Ising model on the maple-leaf lattice: how to share the energy among clusters

The infinite maple-leaf lattice consists of the integer points (x, y) with x + 3y not divisible by 7, with metric R² = x² + xy + y². Each site has a spin σ = ±1, and H = Σ J σᵢσⱼ, counting each pair once, with couplings labelled by symmetry class.

class | R² | example | pairs per site
1 | 1 | (1,0) to (2,0) | 1
1′ | 1 | (1,0) to (0,1) | 1
1″ | 1 | (0,1) to (1,1) | 1/2
2′ | 3 | (2,0) to (0,1) | 1

Bound the ground-state energy per site, E₀, for (J₁, J₁′, J₁″, J₂′) = (10, −1, −4, 3), (10, 5, 10, 2) and (4, 3, 2, −1).

With spatial averages C = ⟨σᵢσⱼ⟩, the energy per site is E = J₁C₁ + J₁′C₁′ + (1/2)J₁″C₁″ + J₂′C₂′. If a cluster's energy ε averages to E over its symmetry images, then E₀ ≥ min ε. Equal shares divide each coefficient by the number of such terms in the cluster. Optimized shares, from a linear program, move weight between terms that are congruent under the lattice's symmetries. Consistent marginals also allow differences of congruent products that are not in H, which average to zero too. Every bound is checked exactly on all states. The clusters need not be nested, and a site's letter also stands for its value.

sites | cluster | terms in C₁, C₁′, C₁″, C₂′ | states up to symmetry
6 | a (2,−1), b (1,0), c (2,0), d (0,1), e (1,1), f (2,1) | 3, 3, 3, 3 | 24
8 | a (1,0), b (2,0), c (−1,1), d (0,1), e (1,1), f (2,1), g (−1,2), k (0,2) | 6, 4, 3, 4 | 136
12 | a (2,0), b (0,1), c (1,1), d (2,1), e (3,1), f (0,2), g (2,2), k (−1,3), l (0,3), m (1,3), o (2,3), p (0,4) | 6, 6, 6, 6 | 700

The 6-site cluster can be checked by hand. The table below lists its states up to symmetry and a flip of all spins, with their sums of the terms in C₁, C₁′, C₁″, C₂′, and their energies.
For (10, −1, −4, 3), equal shares for (C₁, C₁′, C₁″, C₂′) are (10/3, −1/3, −2/3, 1), which gives ε₁ ≥ −22/3.
For (10, 5, 10, 2), equal shares are (10/3, 5/3, 5/3, 2/3), which gives ε₂ ≥ −22/3.
For (4, 3, 2, −1), equal shares are (4/3, 1, 1/3, −1/3), which gives ε₃ ≥ −13/3.

abcdef | sums of its terms | 3ε₁ | 3ε₂ | 3ε₃
++++++ | 3, 3, 3, 3 | 30 | 66 | 21
+++++− | 3, 1, 1, 1 | 30 | 42 | 15
++++−+ | −1, 1, 1, 1 | −10 | 2 | −1
++++−− | −1, 3, −1, −1 | −14 | −2 | 5
+++−+− | 3, −1, −1, −1 | 30 | 18 | 9
+++−−+ | −1, −1, 3, −1 | −18 | −2 | −3
+++−−− | −1, 1, 1, −3 | −22 | −6 | 3
++−+−+ | −1, −1, −1, −1 | −10 | −22 | −7
++−−++ | −1, −1, −1, 3 | 2 | −14 | −11
++−−+− | −1, −3, 1, 1 | −6 | −18 | −13
+−++−− | −1, 1, −3, 1 | −2 | −18 | −5
+−−+−+ | 3, −3, −3, −3 | 30 | −6 | 3

For (10, −1, −4, 3), take σ = −1 only where 2x − y ≡ 1, 3, 4, 6, 9, 12 mod 14 (12-site cell). Its moments (C₁, C₁′, C₁″, C₂′) are (−1/3, 1/3, 1/3, −1), so E₀ ≤ −22/3. The table gives a lowest state of each cluster under equal shares, and its lower bounds. Gaps, in brackets, are relative to the ordering energy (a uniformly random configuration’s energy minus this one’s), 22/3. Consistent marginals gain nothing over optimized shares on these clusters. An entry “same” repeats the bound to its left.

sites | lowest state | equal | optimized
6 | +++−−− | −22/3 | same
8 | +−−++−−+ | −25/3 (14%) | −22/3
12 | +−−+−+−+−++− | −14 (91%) | same

So E₀ = −22/3. On 8 sites equal shares pick +−−++−−+, which, averaged over the cluster's symmetries, gives ⟨cd⟩ = −1 but ⟨ad⟩ = 1, although these are congruent.

For (10, 5, 10, 2), take σ = −1 only where y ≡ 0 mod 2 (12-site cell). Its moments are (−1/3, −1/3, −1/3, −1/3), so E₀ ≤ −22/3. Gaps, in brackets, are relative to the ordering energy, 22/3. Consistent marginals gain nothing over optimized shares on these clusters.

sites | lowest state | equal | optimized
6 | ++−+−+ | −22/3 | same
8 | +−−+−++− | −25/3 (14%) | −22/3
12 | +−−+−+−+−++− | −12 (64%) | same

So E₀ = −22/3. On 8 sites equal shares pick +−−+−++−, which gives ⟨af⟩ = 1 but ⟨bd⟩ = −1.

For (4, 3, 2, −1), take σ = −1 only where 2x − y ≡ 1, 2, 5, 6, 10, 11 mod 14 (12-site cell). Its moments are (−1/3, −1, 1/3, 1/3), so E₀ ≤ −13/3. Gaps, in brackets, are relative to the ordering energy, 13/3. Consistent marginals gain nothing over optimized shares on these clusters.

sites | lowest state | equal | optimized
6 | ++−−+− | −13/3 | same
8 | +−+−−+−+ | −17/3 (31%) | −13/3
12 | +−−+−+−+−++− | −5 (15%) | same

So E₀ = −13/3. On 8 sites equal shares pick +−+−−+−+, which gives ⟨be⟩ = 1 but ⟨ab⟩ = −1.

The linear programs for the two largest clusters took 0.07 s on 8 sites and 0.2 s on 12 sites.